Rotating before bounding: a compass model in a field on an open chain of three sites

Each site has a spin ½ with Pauli matrices X, Y, Z, and a string is a product of these. Enclose the lowest eigenvalue E₀ of
  (a) H = −2Z₁Z₂ − 2X₂X₃ − Y₁ − Y₂ − Y₃
  (b) H = −3X₁X₂ − 3Z₂Z₃ − 2X₁ − 2X₂ − 2X₃ − Z₁ − Z₂ − Z₃
  (c) H = −3X₁X₂ − 3Z₂Z₃ − 2Z₁ − 2Z₂ − 2Z₃

Bounds, including intermediate ones, are rounded outwards (lower ones down, upper ones up). Percentages come from the rounded numbers as printed.

(a) A sum Σ aP of mutually anticommuting strings squares to Σ a², so it is at least −√(Σ a²). Splitting the terms into such groups,
  −2Z₁Z₂ − Y₂ − 2X₂X₃ ≥ −√(4 + 1 + 4) = −3
  −Y₁ − Y₃ ≥ −2 (term by term)
and E₀ ≥ −5.

A unitary U = exp(iθG/2) keeps the spectrum but changes this bound, so G and θ can be chosen to improve it. A string P that anticommutes with G becomes U†PU = cP + i·sPG, where c = cos θ and s = sin θ. G = X₁Z₂ with c = 0.96, s = 0.28 sends
  −2Z₁Z₂ → −1.92Z₁Z₂ + 0.56Y₁, −2X₂X₃ → −1.92X₂X₃ − 0.56X₁Y₂X₃, −Y₁ → −0.96Y₁ − 0.28Z₁Z₂, −Y₂ → −0.96Y₂ + 0.28X₁X₂
and gives H′ = −2.2Z₁Z₂ − 0.4Y₁ − 1.92X₂X₃ − 0.56X₁Y₂X₃ − 0.96Y₂ + 0.28X₁X₂ − Y₃.

Grouping again,
  −0.4Y₁ + 0.28X₁X₂ ≥ −0.489
  −2.2Z₁Z₂ − 0.96Y₂ − 1.92X₂X₃ ≥ −3.074
  −0.56X₁Y₂X₃ − Y₃ ≥ −1.147
so E₀ ≥ −4.71.

For an upper bound, use the original H and take the state (unnormalized, with Z = 1 on ↑):
  −4i|↑↑↑⟩ + 7|↑↑↓⟩ + 4|↑↓↑⟩ + i|↑↓↓⟩ + |↓↑↑⟩ + 4i|↓↑↓⟩ + 7i|↓↓↑⟩ − 4|↓↓↓⟩ on sites 1, 2 and 3, with ⟨Y₁⟩ = ⟨Y₃⟩ = 32/41, ⟨Y₂⟩ = 23/41, ⟨Z₁Z₂⟩ = ⟨X₂X₃⟩ = 24/41
This gives ⟨H⟩ = −2·(24/41) − 2·(24/41) − 32/41 − 23/41 − 32/41 = −183/41 ≤ −4.4634.

Hence −4.71 ≤ E₀ ≤ −4.4634, a gap of 5.5% of the trial energy's depth below the spectrum's mean (at 0). Numerically (uncertified) E₀ ≈ −4.4641, so the lower bound has over 99% of the slack.

(b) Grouping the terms,
  −2X₁ − Z₁ ≥ −√(4 + 1) = −√5
  −2X₂ − Z₂ ≥ −√(4 + 1) = −√5
  −3X₁X₂ − 3Z₂Z₃ ≥ −√(9 + 9) = −3√2
  −2X₃ − Z₃ ≥ −√(4 + 1) = −√5
and E₀ ≥ −3√2 − 3√5 ≥ −10.9509.

G = Z₂Y₃ with c = 0.96, s = −0.28 sends
  −3X₁X₂ → −2.88X₁X₂ + 0.84X₁Y₂Y₃, −3Z₂Z₃ → −2.88Z₂Z₃ + 0.84X₃, −2X₂ → −1.92X₂ + 0.56Y₂Y₃, −2X₃ → −1.92X₃ − 0.56Z₂Z₃, −Z₃ → −0.96Z₃ + 0.28Z₂X₃
and gives H′ = −2.88X₁X₂ + 0.84X₁Y₂Y₃ − 3.44Z₂Z₃ − 1.08X₃ − 2X₁ − 1.92X₂ + 0.56Y₂Y₃ − Z₁ − Z₂ − 0.96Z₃ + 0.28Z₂X₃.

Grouping again,
  −2X₁ − Z₁ ≥ −2.237
  −1.92X₂ − Z₂ + 0.84X₁Y₂Y₃ ≥ −2.323
  −2.88X₁X₂ + 0.28Z₂X₃ − 3.44Z₂Z₃ ≥ −4.496
  −1.08X₃ − 0.96Z₃ + 0.56Y₂Y₃ ≥ −1.55
so E₀ ≥ −10.606.

For an upper bound, use the original H and take these blocks side by side:
  5|↑⟩ + 4|↓⟩ on site 1, with ⟨X₁⟩ = 40/41, ⟨Z₁⟩ = 9/41
  6|↑↑⟩ + 2|↑↓⟩ + 3|↓↑⟩ + 2|↓↓⟩ on sites 2 and 3, with ⟨X₂⟩ = 44/53, ⟨Z₂⟩ = ⟨Z₂Z₃⟩ = 27/53, ⟨X₃⟩ = 36/53, ⟨Z₃⟩ = 37/53
A term's mean is the product of its parts' means in the blocks. This gives ⟨H⟩ = −3·(40/41)·(44/53) − 3·(27/53) − 2·(40/41) − 2·(44/53) − 2·(36/53) − 9/41 − 27/53 − 37/53 ≤ −10.3552.

Hence −10.606 ≤ E₀ ≤ −10.3552, a gap of 2.4% of the trial energy's depth below the spectrum's mean (at 0). Numerically E₀ ≈ −10.3732, so the lower bound has 93% of the slack.

(c) Grouping the terms,
  −3X₁X₂ − 3Z₂Z₃ ≥ −√(9 + 9) = −3√2
  −2Z₁ − 2Z₂ − 2Z₃ ≥ −6 (term by term)
and E₀ ≥ −6 − 3√2 ≥ −10.2427.

G = Y₁X₂ with c = 0.96, s = 0.28 sends
  −3X₁X₂ → −2.88X₁X₂ + 0.84Z₁, −3Z₂Z₃ → −2.88Z₂Z₃ + 0.84Y₁Y₂Z₃, −2Z₁ → −1.92Z₁ − 0.56X₁X₂, −2Z₂ → −1.92Z₂ + 0.56Y₁Y₂
and gives H′ = −3.44X₁X₂ − 1.08Z₁ − 2.88Z₂Z₃ + 0.84Y₁Y₂Z₃ − 1.92Z₂ + 0.56Y₁Y₂ − 2Z₃.

Grouping again,
  −1.08Z₁ + 0.56Y₁Y₂ ≥ −1.217
  −3.44X₁X₂ − 2.88Z₂Z₃ ≥ −4.487
  −1.92Z₂ + 0.84Y₁Y₂Z₃ ≥ −2.096
  −2Z₃ ≥ −2
so E₀ ≥ −9.8.

For an upper bound, use the original H and take the state:
  5|↑↑↑⟩ + |↓↓↑⟩ on sites 1, 2 and 3, with ⟨Z₁⟩ = ⟨Z₂⟩ = ⟨Z₂Z₃⟩ = 12/13, ⟨Z₃⟩ = 1, ⟨X₁X₂⟩ = 5/13
This gives ⟨H⟩ = −3·(5/13) − 3·(12/13) − 2·(12/13) − 2·(12/13) − 2 = −125/13 ≤ −9.6153.

Hence −9.8 ≤ E₀ ≤ −9.6153, a gap of 1.9% of the trial energy's depth below the spectrum's mean (at 0). Numerically E₀ ≈ −9.6158, so the lower bound has over 99% of the slack.